Local-energy lower bounds in the triplet M = 0⁺ sector of charges −1, −1, +3/2 with masses 1, 1, 1 in a plane

Particles 1, 2 and 3 have charges −1, −1, +3/2 and masses 1, 1, 1, and move in a continuous plane, with 1/r potentials. The first two are identical, with spin ½. With ħ = 1,
H = p₁²/2 + p₂²/2 + p₃²/2 − 1.5/r₁ − 1.5/r₂ + 1/r₁₂,
where r₁ and r₂ are measured from particle 3 and p₃ = −p₁ − p₂.
The triplet M = 0⁺ sector has angular momentum 0, even parity under reflection and antisymmetry in the positions of 1 and 2. Its continuum starts at E∞ = −2.25, the 1s energy of the pair (1, 3), whose reduced mass is 0.5. Bound the bottom E₁ of its spectrum from below without knowing any higher level, with gaps relative to the binding energy B = E∞ − E₁.

Bounds and the final range are rounded outwards (lower ends down, upper ends up). Gaps come from the printed numbers.

Barta's inequality. Exchange symmetry forces a node on r₁ = r₂. Take φ = N exp(−S) with N = (r₂² − r₁²), which needn't be normalizable. Writing ψ = φf gives ⟨H⟩ = ∫ |φ|² Σᵢ|∇ᵢf|²/(2mᵢ) + ⟨Hφ/φ⟩, so E₁ is at least the infimum of the local energy Hφ/φ = V + Σᵢ(ΔᵢS − |∇ᵢS|² + 2∇ᵢS·∇ᵢN/N)/(2mᵢ), as the kinetic energy annihilates N. The poles of the potential V cancel if S's slope in each distance is exactly that pair's reduced mass times its attraction, divided by ½ (in a plane) plus the order of N's zero where that pair meets, here 0.5 × 1.5/0.5 and −0.5 × 1/1.5. That gives S₀ = 1.5r₁ + 1.5r₂ − (1/3)r₁₂ and, with θᵢ the angle at particle i,
Hφ/φ = −83/18 + 0.5 cos θ₁ + 0.5 cos θ₂ − 2.25 cos θ₃ + (6 + 3 cos θ₃)/(r₁ + r₂),
whose last term is positive and vanishes far out. The rest is least on a straight line, since a stationary triangle would need all three cosines' coefficients to share a strict sign. With particle 1, 2 or 3 in the middle it is −247/36, −247/36 or −49/36, so E₁ ≥ −247/36. Dropping the repulsion and p₃² gives −5, which is better. From above, 142 Hylleraas terms give E₁ ≤ −2.29740, which sets the scale B ≈ 0.04740.

Cubic corrections. Take S = S₀ + P/(ℓ² + r₁² + r₂²) with ℓ = 4, where the cubic P leaves those slopes unchanged wherever two particles meet. Hφ/φ is concave in P, so the best P solves a convex problem. Its terms were dropped one at a time, always the one least missed on a sample of triangles. The table admits them in the reverse order, and gives the best bound so far:
term added | E₁ ≥ | gap/B
(r₁³ + r₂³) | −4.33 | 43
(r₁ + r₂)(r₁r₂ − r₁₂²) | −3.068 | 16
r₁₂³ | −2.938 | 14
[r₁r₂(r₁ + r₂ − r₁₂) + r₁₂(r₁² + r₂²)/2] | −2.925 | 13
r₁₂² | −2.898 | 13
(r₁² + r₂²) | −2.876 | 12
With all the terms, ℓ = 0.3 gives −3.59, ℓ = 0.7 gives −3.36, ℓ = 2 gives −2.997 and ℓ = 9 gives −2.93.

Certificates. Clearing denominators turns Hφ/φ − E into a polynomial of degree 12, and its Bernstein coefficients are checked to be nonnegative on boxes of size and shape that cover all triangles, however large. With P's coefficients rounded, which can cost a little,
P = −1.6(r₁³ + r₂³) proves E₁ ≥ −4.38;
P = −0.77(r₁³ + r₂³) − 0.25(r₁ + r₂)(r₁r₂ − r₁₂²) proves E₁ ≥ −3.077;
P = −1.1(r₁³ + r₂³) − 0.2r₁₂³ − 0.45(r₁ + r₂)(r₁r₂ − r₁₂²) proves E₁ ≥ −2.939. On a few triangles, the local energy of S₀ compares as follows with that for the last P, whose three parts use the unrounded slopes:
r₁, r₂, r₁₂ | Hφ/φ for S₀ | S's three slopes | V | terms linear in S | quadratic term | Hφ/φ
1, 5, 4 | −5.36 | 1.36, 0.279, −0.0476 | −1.55 | 1.65 | −2.35 | −2.25
1, 5, 6 | −0.86 | 1.54, 0.360, −0.0762 | −1.63 | 0.92 | −1.82 | −2.53
2, 10, 10 | −3.77 | 1.48, 0.178, 0.0667 | −0.800 | 0.696 | −2.285 | −2.389
3, 4, 5 | −3.05 | 0.911, 0.525, 0.0691 | −0.6750 | −0.3507 | −1.1776 | −2.2033
4, 5, 1 | −5.86 | 0.770, 0.496, −0.202 | 0.33 | −0.20 | −1.32 | −1.19
6, 8, 10 | −3.48 | 0.843, 0.356, 0.236 | −0.34 | −0.30 | −1.08 | −1.72

What holds the cubic bound down at ℓ = 4. The dual optimum (uncertified) is a distribution over the triangles where Hφ/φ is least, here with r₁ ≤ r₂. Each row merges nearby triangles and shows the heaviest:
weight | r₁, r₂, r₁₂
43% | infinitely large, as ≈ 0 : 1.00 : 1.00 (flat)
38% | 6.4, 20.9, 27.3 (flat)
17% | 0.47, 2.30, 1.83 (flat)
2% | 1.80, 1.80, 3.18
< 1% | all others

Higher degrees. Take S = S₀ + P/(ℓ² + r₁² + r₂²)ⁿ, with P of degree 2n + 1 and ℓ from a coarse scan:
n | coefficients | ℓ | E₁ ≥ | gap/B | seconds
1 | 6 | 4 | −2.876 | 12 | 0.4
2 | 23 | 9 | −2.3283 | 0.65 | 2
3 | 55 | 6 | −2.30278 | 0.11 | 10
4 | 106 | 4 | −2.29869 | 0.027 | 50
So −2.29869 ≤ E₁ ≤ −2.29740. The binding energy lies between 0.04740 and 0.04869.